Moment bounds for ions of spin 1/2 and 1 joined by two ligands at 95°

The cluster has seven orbitals and 11 electrons, with model parameters in eV:
- ion A: orbital d₁ at ε = −1; U = 3
- ligands L and M: orbitals x and y at ε = −6; U = 4, J = 1.2
- ion B: orbitals d₁ and d₂ at ε = −3; U = 3, J = 0.5
Each atom has Σ εᵢnᵢ + U Σ nᵢ↑nᵢ↓, plus Kanamori's (U − 5J/2)nᵢnⱼ − 2J Sᵢ·Sⱼ + J(c†ᵢ↑c†ᵢ↓cⱼ↓cⱼ↑ + h.c.) for each pair of its orbitals. The hopping −t Σσ (c†ᵢσ cⱼσ + h.c.) has t = 0.44 for A(d₁)–L(x) and A(d₁)–M(x); t = −0.44 for B(d₁)–L(x) and B(d₁)–M(x); t = 0.41 for A(d₁)–L(y), B(d₁)–L(y), A(d₁)–M(y) and B(d₁)–M(y); t = 0.1 for A(d₁)–B(d₁).

E(S) is this finite model's lowest energy with total spin S, measured from −29.5 eV, the rounded minimum without hopping. Do high-degree operators on single atoms or bilinears between atoms give the better lower bound?

Bounds are rounded outwards (lower ones down, upper ones up). Gaps and percentages come from the printed numbers, and those marked ≤ are rounded up.

Writing n(s) for n electrons with spin s, the interacting atoms have these lowest energies at and near their fillings:
- A: 0(0) at 0; 1(1/2) at −1; 2(0) at 1
- L and M: 2(0) at −9.2; 2(1) at −11.6; 3(1/2) at −12; 4(0) at −12
- B: 1(1/2) at −3; 2(0) at −3.5; 2(1) at −4.5; 3(1/2) at −2.5

Without hopping, a lowest state has 1(1/2) on A, 4(0) on L, 4(0) on M and 2(1) on B, at −1 − 12 − 12 − 4.5. With it, numerical eigenvectors give E(1/2) ≤ −0.63075 and E(3/2) ≤ −0.62234. For certified lower bounds we minimize ⟨H⟩ over symmetric moments that make ⟨X†Y⟩ positive semidefinite for X and Y in one list for the whole cluster, in a state annihilated by Σnᵢ − 11, by the total Sᶻ − S and S⁺, and by operators that lead to an impossible sector. The list always has 1, c, c† and the bilinears within each atom.

One route adds the bilinears between atoms, which gives the D, Q and G conditions. The other makes each interacting atom's density matrix positive, and adds the spin-½ parts of its cubic operators c†cc and quintic ones c†c†ccc, with adjoints, in which just one orbital, a hopping one, appears an odd number of times. For example, with L's orbitals numbered in order, the commutator of c₁↑ with that atom's energy is −6c₁↑ + 4n₁↓c₁↑ + 0.4n₂↑c₁↑ + 1.6n₂↓c₁↑ − 1.2S⁻₂c₁↓ + 1.2c†₁↓c₂↓c₂↑. Spin dressing adds Sᶻc↑ + S⁻c↓, with an ion's spin and another atom's hopping electron.

constraints | moments for each S | seconds | E(1/2) ≥ | E(3/2) ≥ | gap/|E(1/2)|
atomic density matrices | 179, 179 | 0.4 | −0.894 | −0.6250 | 42%
those + cubic | 433, 433 | 1.5 | −0.6949 | −0.62237 | 10%
those + cubic + quintic | 937, 937 | 6.1 | −0.6886 | −0.62237 | 9.2%
DQG | 595, 595 | 2.2 | −0.63077 | −0.62235 | ≤0.01%
DQG + atomic density matrices | 607, 607 | 7.4 | −0.63077 | −0.62235 | ≤0.01%
both routes | 1271, 1271 | 25 | −0.63077 | −0.62235 | ≤0.01%
both + spin dressing | 1621, 1621 | 39 | −0.63077 | −0.62235 | ≤0.01%

For the doublet, which hopping takes down to −0.631 eV, DQG ends within 0.02 meV, while the atomic route leaves 57.85 meV. The trial states put the quartet 8.41 meV above the doublet, and the table proves at least 8.4 meV. These are some uncertified optimal moments for S = 1/2, each rounded on its own, where a hop is Σσ (c†c + h.c.).

mean of | first row | with cubic | DQG | last row | trial state, symmetrized
electrons in A(d₁) | 1.000 | 1.055 | 1.114 | 1.114 | 1.114
electrons in L(x) | 1.851 | 1.914 | 1.929 | 1.929 | 1.929
electrons in L(y) | 1.971 | 1.937 | 1.956 | 1.956 | 1.956
electrons in B(d₁) | 1.000 | 1.065 | 1.115 | 1.115 | 1.115
electrons in B(d₂) | 1.356 | 1.178 | 1.000 | 1.000 | 1.000
spin squared on A | 0.750 | 0.706 | 0.661 | 0.661 | 0.661
spin squared on B | 1.555 | 1.683 | 1.851 | 1.851 | 1.851
hop A(d₁)–L(x) | 0.711 | 0.438 | 0.377 | 0.377 | 0.377
hop A(d₁)–L(y) | 0.137 | 0.322 | 0.258 | 0.259 | 0.259
hop A(d₁)–B(d₁) | 1.373 | 0.278 | 0.242 | 0.242 | 0.242
hop L(x)–B(d₁) | −0.707 | −0.426 | −0.375 | −0.375 | −0.375
spin product of A and B | −0.676 | −0.731 | −0.828 | −0.828 | −0.828

Scaling every hopping changes the comparison as follows, leaving out S = 3/2 (within 1 meV throughout).

S | factor | E(S) ≤ | with cubic | gap | DQG | gap
1/2 | 0.25 | −0.045313 | −0.04608 | 1.7% | −0.045314 | ≤0.01%
1/2 | 0.5 | −0.17539 | −0.1819 | 3.7% | −0.17540 | ≤0.01%
1/2 | 2 | −2.0251 | −2.350 | 16% | −2.0263 | 0.059%
1/2 | 4 | −6.75066 | −6.872 | 1.8% | −6.75076 | ≤0.01%